A two-electron CdTe quantum dot in a magnetic field

Two electrons move in a continuous plane with ħω₀ = 2 meV of parabolic confinement and a perpendicular field of 0.9 T. CdTe is modelled by one band with m* = 0.096, dielectric constant 10.2 and |g*| = 1.6, taking 1 hartree = 27211.4 meV and μ_B = 0.057884 meV/T as exact. Is the ground state a singlet or a triplet?

Bounds on ε, on energies and on the fields at which levels change order are rounded outwards (lower ones down, upper ones up). Percentages come from the printed bounds.

In meV, ½ħω_c = 0.057884 × 0.9/0.096 = 0.542663, ħω = √(2² + 0.542663²) = 2.07231, and the effective hartree is 27211.4 × 0.096/10.2² = 25.1086. So the relative motion is p² + r²/4 + λ/r with λ = √(25.1086/2.07231) = 3.48084. If λ/r raises its lowest level of angular momentum m by ε, the energy is 2.07231(2 + m + ε) − 0.542663m, less 1.6 × 0.057884 × 0.9 = 0.083353 for the triplets of odd m. Only m ≥ 0 can win.

In the free state, Bazley gives ε ≥ min(λ/⟨r⟩, 2), and first order ε ≤ λ⟨r⟩/(2m + 1). The tangent 1/r ≥ 3/2a − r²/2a³ leaves an oscillator.
m | ⟨r⟩ | Bazley | a | tangent | first order
0 | √(π/2) | 2.000 | 2.1 | 2.4863 + 1(√0.2483 − 1), so 1.984 | 4.363
1 | (3/2)√(π/2) | 1.851 | 2.4 | 2.1755 + 2(√0.4964 − 1), so 1.584 | 2.182
2 | (15/8)√(π/2) | 1.481 | 2.7 | 1.9338 + 3(√0.6463 − 1), so 1.345 | 1.636

Now let f be that state times n powers of r. Rayleigh–Ritz gives upper bounds, and the inner projection λ/r ≥ λ|g⟩⟨g|r|g⟩⁻¹⟨g|, on the functions g = (free Hamiltonian − energy)f, gives lower ones.
m | at λ = 0 | simple bounds | n = 8
0 | 4.145 | [8.289, 13.187] | [9.48998, 9.48999]
1 | 5.591 | [9.426, 10.113] | [9.48189, 9.48190]
2 | 7.204 | [10.273, 10.595] | [10.35025, 10.35026]
The tangent at a = 3 puts m = 3 above 11.108 even with the Zeeman term, and rises by about 1.2 for each further m. So the ground state is the m = 1 triplet, with the m = 0 singlet 0.00808 to 0.00810 meV higher. Of the listed m, the simple bounds would leave m = 0 and 1 open.

The first five m have these energies at other fields, where a higher m may lie lower.
B (T) | ħω | λ | m = 0 | m = 1 | m = 2 | m = 3 | m = 4
0 | √(4 + 0²) = 2.000 | 3.543 | [9.224, 9.225] | [9.814, 9.815] | [11.087, 11.088] | [12.648, 12.649] | [14.350, 14.351]
0.225 | √(4 + 0.1357²) = 2.005 | 3.539 | [9.241, 9.242] | [9.676, 9.677] | [10.838, 10.839] | [12.246, 12.247] | [13.838, 13.839]
0.45 | √(4 + 0.2713²) = 2.018 | 3.527 | [9.292, 9.293] | [9.575, 9.576] | [10.632, 10.633] | [11.896, 11.897] | [13.386, 13.387]
1.35 | √(4 + 0.8140²) = 2.159 | 3.410 | [9.807, 9.808] | [9.520, 9.521] | [10.225, 10.226] | [10.985, 10.986] | [12.145, 12.146]
1.8 | √(4 + 1.0853²) = 2.2755 | 3.322 | [10.227, 10.228] | [9.674, 9.675] | [10.238, 10.239] | [10.787, 10.788] | [11.824, 11.825]
2.7 | √(4 + 1.628²) = 2.579 | 3.120 | [11.307, 11.308] | [10.255, 10.256] | [10.594, 10.595] | [10.783, 10.784] | [11.640, 11.641]

These selected pairs of levels provably change order:
m | n | between (T) | width/upper end | time
0 and 1 | 2 | 0.56 and 2.63 | 79% | 0.31 s
0 and 1 | 3 | 0.8847 and 0.8908 | 0.68% | 0.33 s
0 and 1 | 4 | 0.88722 and 0.88725 | 0.0034% | 0.28 s
0 and 1 | 6 | 0.88722 and 0.88723 | 0.0011% | 0.23 s
1 and 3 | 8 | 3.74170 and 3.74171 | 0.00027% | 0.28 s
1 and 2 | 8 | 4.89835 and 4.89836 | 0.00020% | 0.29 s